Density-matrix bounds for HSF as F–S–H bends, (8e, 6o)

The model geometry is Cs, with these bond lengths in Å: S–F 1.64; S–H 1.36. Angle: H–S–F 96°. From there the angle F–S–H is set to θ = 75°, 90°, 105°, 120°, 135°, 150° and 165°. At each point H is the Coulomb Hamiltonian of 8 electrons in the 6 natural orbitals of a ¹A′ CASSCF/cc-pVDZ solution, with 9 inner orbitals (7 a′, 2 a″) kept full. This finite model is defined by its integrals in double precision, and its lower bounds say nothing about the continuum.

Orbitals at 90° (Cs labels; main atomic weights; outer means beyond the valence shells):
1 (a″): F 2pπ
2 (a′): on F; F 2s 83%
3 (a′): F 2p
4 (a′): σ(S–F); F 2p 70%, S 3p 26%
5 (a′): σ*(S–F); S 3p 51%, F 2p 21%, non-valence 18%
6 (a′): outer F p

E(θ) is H's lowest singlet eigenvalue, in millihartree (mEh) from −497.503 hartree. The correlation energy will mean its depth below the restricted Hartree–Fock solution of H that is reached from Φ, the closed-shell determinant of these orbitals with most weight in that state. How do the lower bounds hold up along this path, and do MP2 or coupled cluster fall below them?

Energy bounds are rounded outwards (lower ones down, upper ones up), and MP2, CCSD and CCSD(T) energies towards E. The bounds' gaps, and the percentages that follow, come from the printed numbers.

⟨H⟩ is linear in the one- and two-electron density matrices (the moments), so its minimum under conditions that every state obeys is a lower bound, here certified in interval arithmetic. The minimizing moments are called the optimum. With annihilators a, occupations n = a†a and their total N, ⟨B†B⟩ ≥ 0 for any linear combination B of monomials aa (D), a†a† (Q) or a†a (G). For aaa (T1) or a†aa (T2), the three-electron terms cancel in ⟨B†B + BB†⟩ ≥ 0. The moments are spin-invariant, and obey the sum rules ⟨X(N − 8)⟩ = ⟨XS_z⟩ = 0 for X = 1 or a†a.

Full CI gives the trial state Ψ (¹A′), which is numerically exact, so the gaps below are the lower bounds' own slack.
θ | natural occupations | weight of Φ | correlation energy | E ≤
75° | 2.00 2.00 1.99 1.97 0.03 0.01 | 0.98 | 58.2 | −40.266
90° | 2.00 2.00 1.99 1.97 0.03 0.01 | 0.98 | 58.8 | −59.084
105° | 2.00 2.00 1.99 1.97 0.03 0.01 | 0.98 | 60.1 | −58.119
120° | 2.00 2.00 1.98 1.97 0.04 0.02 | 0.97 | 61.7 | −40.838
135° | 2.00 2.00 1.98 1.96 0.04 0.02 | 0.97 | 63.6 | −9.744
150° | 2.00 2.00 1.98 1.96 0.05 0.02 | 0.97 | 66.0 | 33.368
165° | 2.00 2.00 1.98 1.95 0.06 0.02 | 0.96 | 69.3 | 87.305

Lower bounds, with each gap as a share of the correlation energy:
θ | DQ | DQG | DQG+T1 | DQG+T1+T2
75° | −159.6 (205%) | −41.301 (1.8%) | −40.932 (1.1%) | −40.284 (0.031%)
90° | −181.3 (208%) | −60.139 (1.8%) | −59.772 (1.2%) | −59.107 (0.039%)
105° | −184.7 (211%) | −59.210 (1.8%) | −58.847 (1.2%) | −58.149 (0.050%)
120° | −171.1 (211%) | −41.984 (1.9%) | −41.607 (1.2%) | −40.869 (0.050%)
135° | −142.6 (209%) | −10.976 (1.9%) | −10.563 (1.3%) | −9.773 (0.046%)
150° | −100.8 (203%) | 32.007 (2.1%) | 32.484 (1.3%) | 33.344 (0.036%)
165° | −47.0 (194%) | 85.736 (2.3%) | 86.332 (1.4%) | 87.281 (0.035%)
mean seconds | 0.02 | 0.06 | 0.1 | 0.5

Next is the DQG optimum, uncertified. An eigenvalue is the least value of a condition's mean square over B with coefficients of norm 1 (– if above −10⁻⁵).
θ | DQG gap | largest difference from Ψ's occupations | T1 eigenvalue | T2 eigenvalue | gap closed by T1
75° | 1.035 | 0.0012 | −0.00087 | −0.0014 | 36%
90° | 1.055 | 0.0012 | −0.00081 | −0.0013 | 35%
105° | 1.091 | 0.0013 | −0.00080 | −0.0013 | 33%
120° | 1.146 | 0.0014 | −0.00087 | −0.0014 | 33%
135° | 1.232 | 0.0017 | −0.0010 | −0.0017 | 34%
150° | 1.361 | 0.0021 | −0.0013 | −0.0022 | 35%
165° | 1.569 | 0.0026 | −0.0017 | −0.0027 | 38%

At 90°, Ψ has the leading weights |222200⟩ 0.977, |222020⟩ 0.012, |221111⟩ 0.0073 (digits are occupations of that point's natural orbitals, in order). The DQG optimum violates T2, for example on orbitals 3 [F 2p], 4 [σ(S–F)], 5 [σ*(S–F)] and 6 [outer F p]. Take B₁ = a†₄↓a₆↑a₅↑, B₂ = a†₅↓a₆↑a₄↑ and B₃ = a†₄↓a₄↑a₃↑ (braces are anticommutators).
rounded mean of | Ψ | DQG
{B₁†, B₁} = (1−n₄↓)n₅↑n₆↑ + n₄↓(1−n₅↑)(1−n₆↑) = n₄↓ − n₄↓n₅↑ − n₄↓n₆↑ + n₅↑n₆↑ | 0.97718 | 0.97737
{B₂†, B₂} = n₄↑(1−n₅↓)n₆↑ + (1−n₄↑)n₅↓(1−n₆↑) | 0.01483 | 0.01518
{B₃†, B₃} = n₃↑n₄↑(1−n₄↓) + (1−n₃↑)(1−n₄↑)n₄↓ | 0.00276 | 0.00255
{B₁†, B₂} = −[n₆↑ + (1−n₆↑)]a†₅↑a†₅↓a₄↓a₄↑ = −a†₅↑a†₅↓a₄↓a₄↑ | 0.10835 | 0.11178
{B₁†, B₃} = [(1−n₄↓) + n₄↓]a†₅↑a†₆↑a₄↑a₃↑ = a†₅↑a†₆↑a₄↑a₃↑ | 0.03710 | 0.03764
{B₂†, B₃} = −[n₄↑ + (1−n₄↑)]a†₄↓a†₆↑a₅↓a₃↑ = −a†₄↓a†₆↑a₅↓a₃↑ | 0.00603 | 0.00641
For B = B₁ − 12B₂ + 16B₃, the last column gives ⟨B†B + BB†⟩ = 0.97737 + 144×0.01518 + 256×0.00255 − 24×0.11178 + 32×0.03764 − 384×0.00641 = −0.12359, against 0.09054 in Ψ. Alone, this 3×3 block gives E ≥ −59.982, closing 15% of the gap.

That optimum also violates T1, for example on orbitals 3 [F 2p], 4 [σ(S–F)], 5 [σ*(S–F)] and 6 [outer F p]. Take B₁ = a₅↓a₄↑a₃↑ and B₂ = a₆↑a₃↓a₃↑.
rounded mean of | Ψ | DQG
{B₁†, B₁} = n₃↑n₄↑n₅↓ + (1−n₃↑)(1−n₄↑)(1−n₅↓) = 1 − n₃↑ − n₄↑ − n₅↓ + n₃↑n₄↑ + n₃↑n₅↓ + n₄↑n₅↓ | 0.00318 | 0.00307
{B₂†, B₂} = n₃↑n₃↓n₆↑ + (1−n₃↑)(1−n₃↓)(1−n₆↑) | 0.00032 | 0.00001
{B₁†, B₂} = [n₃↑ + (1−n₃↑)]a†₄↑a†₅↓a₆↑a₃↓ = a†₄↑a†₅↓a₆↑a₃↓ | 0.00073 | 0.00081
In the last column the cross term's size exceeds the Cauchy–Schwarz limit √(0.00307×0.00001) = 0.00018. For B = B₁ − 3B₂, ⟨B†B + BB†⟩ = 0.00307 + 9×0.00001 − 6×0.00081 = −0.00170, against 0.00168 in Ψ. Alone, this 2×2 block gives E ≥ −60.108, closing 2.9% of the gap.

At 165°, where the DQG gap is largest in mEh, Ψ has the leading weights |222200⟩ 0.964, |222020⟩ 0.023, |221111⟩ 0.0084. The DQG optimum violates T2, for example on orbitals 3 [F 2p], 4 [σ(S–F)], 5 [σ*(S–F)] and 6 [outer F p]. Take B₁ = a†₄↓a₆↑a₅↑, B₂ = a†₅↓a₆↑a₄↑ and B₃ = a†₄↓a₄↑a₃↑.
rounded mean of | Ψ | DQG
{B₁†, B₁} = (1−n₄↓)n₅↑n₆↑ + n₄↓(1−n₅↑)(1−n₆↑) = n₄↓ − n₄↓n₅↑ − n₄↓n₆↑ + n₅↑n₆↑ | 0.9643 | 0.9645
{B₂†, B₂} = n₄↑(1−n₅↓)n₆↑ + (1−n₄↑)n₅↓(1−n₆↑) | 0.0258 | 0.0264
{B₃†, B₃} = n₃↑n₄↑(1−n₄↓) + (1−n₃↑)(1−n₄↑)n₄↓ | 0.0032 | 0.0026
{B₁†, B₂} = −[n₆↑ + (1−n₆↑)]a†₅↑a†₅↓a₄↓a₄↑ = −a†₅↑a†₅↓a₄↓a₄↑ | 0.1489 | 0.1535
{B₁†, B₃} = [(1−n₄↓) + n₄↓]a†₅↑a†₆↑a₄↑a₃↑ = a†₅↑a†₆↑a₄↑a₃↑ | −0.0394 | −0.0401
{B₂†, B₃} = −[n₄↑ + (1−n₄↑)]a†₄↓a†₆↑a₅↓a₃↑ = −a†₄↓a†₆↑a₅↓a₃↑ | −0.0081 | −0.0087
For B = B₁ − 8B₂ − 10B₃, the last column gives ⟨B†B + BB†⟩ = 0.9645 + 64×0.0264 + 100×0.0026 − 16×0.1535 + 20×0.0401 − 160×0.0087 = −0.1319, against 0.0451 in Ψ. Alone, this 3×3 block gives E ≥ 86.027, closing 19% of the gap.

That optimum also violates T1, for example on orbitals 3 [F 2p], 4 [σ(S–F)], 5 [σ*(S–F)] and 6 [outer F p]. Take B₁ = a₆↑a₅↑a₄↓ and B₂ = a₆↓a₆↑a₃↑.
rounded mean of | Ψ | DQG
{B₁†, B₁} = n₄↓n₅↑n₆↑ + (1−n₄↓)(1−n₅↑)(1−n₆↑) = 1 − n₄↓ − n₅↑ − n₆↑ + n₄↓n₅↑ + n₄↓n₆↑ + n₅↑n₆↑ | 0.00317 | 0.00295
{B₂†, B₂} = n₃↑n₆↑n₆↓ + (1−n₃↑)(1−n₆↑)(1−n₆↓) | 0.00041 | 0.00007
{B₁†, B₂} = −[n₆↑ + (1−n₆↑)]a†₄↓a†₅↑a₆↓a₃↑ = −a†₄↓a†₅↑a₆↓a₃↑ | 0.00092 | 0.00121
In the last column the cross term's size exceeds the Cauchy–Schwarz limit √(0.00295×0.00007) = 0.00045. For B = B₁ − 2B₂, ⟨B†B + BB†⟩ = 0.00295 + 4×0.00007 − 4×0.00121 = −0.00161, against 0.00113 in Ψ. Alone, this 2×2 block gives E ≥ 85.771, closing 2.2% of the gap.

MP2, CCSD (iterated from the CISD amplitudes) and CCSD(T) are floating-point values for the same H, on the restricted Hartree–Fock solution that Φ relaxes to.
θ | HOMO–LUMO gap (hartree) | MP2 | CCSD | CCSD(T)
75° | 1.17 | −31.9 | −40.070 | −40.167
90° | 1.19 | −50.7 | −58.87 | −58.980
105° | 1.18 | −49.6 | −57.87 | −58.006
120° | 1.14 | −32.1 | −40.56 | −40.713
135° | 1.01 | −0.6 | −9.43 | −9.608
150° | 0.84 | 43.2 | 33.72 | 33.518
165° | 0.70 | 98.2 | 87.74 | 87.476
All the values shown lie above the upper bounds, and so above E.

One point's lower bound and another's upper bound enclose E(165°) − E(90°), which the trial energies put at 146.389.
conditions | at least | at most | width over that
DQG | 85.736 − (−59.084) = 144.82 | 87.305 − (−60.139) = 147.444 | 1.8%
DQG+T1 | 86.332 − (−59.084) = 145.416 | 87.305 − (−59.772) = 147.077 | 1.1%
DQG+T1+T2 | 87.281 − (−59.084) = 146.365 | 87.305 − (−59.107) = 146.412 | 0.032%
DQG+T1 proves that 90° is the lowest of these points in this orbital space, whereas DQG cannot rule out 105°.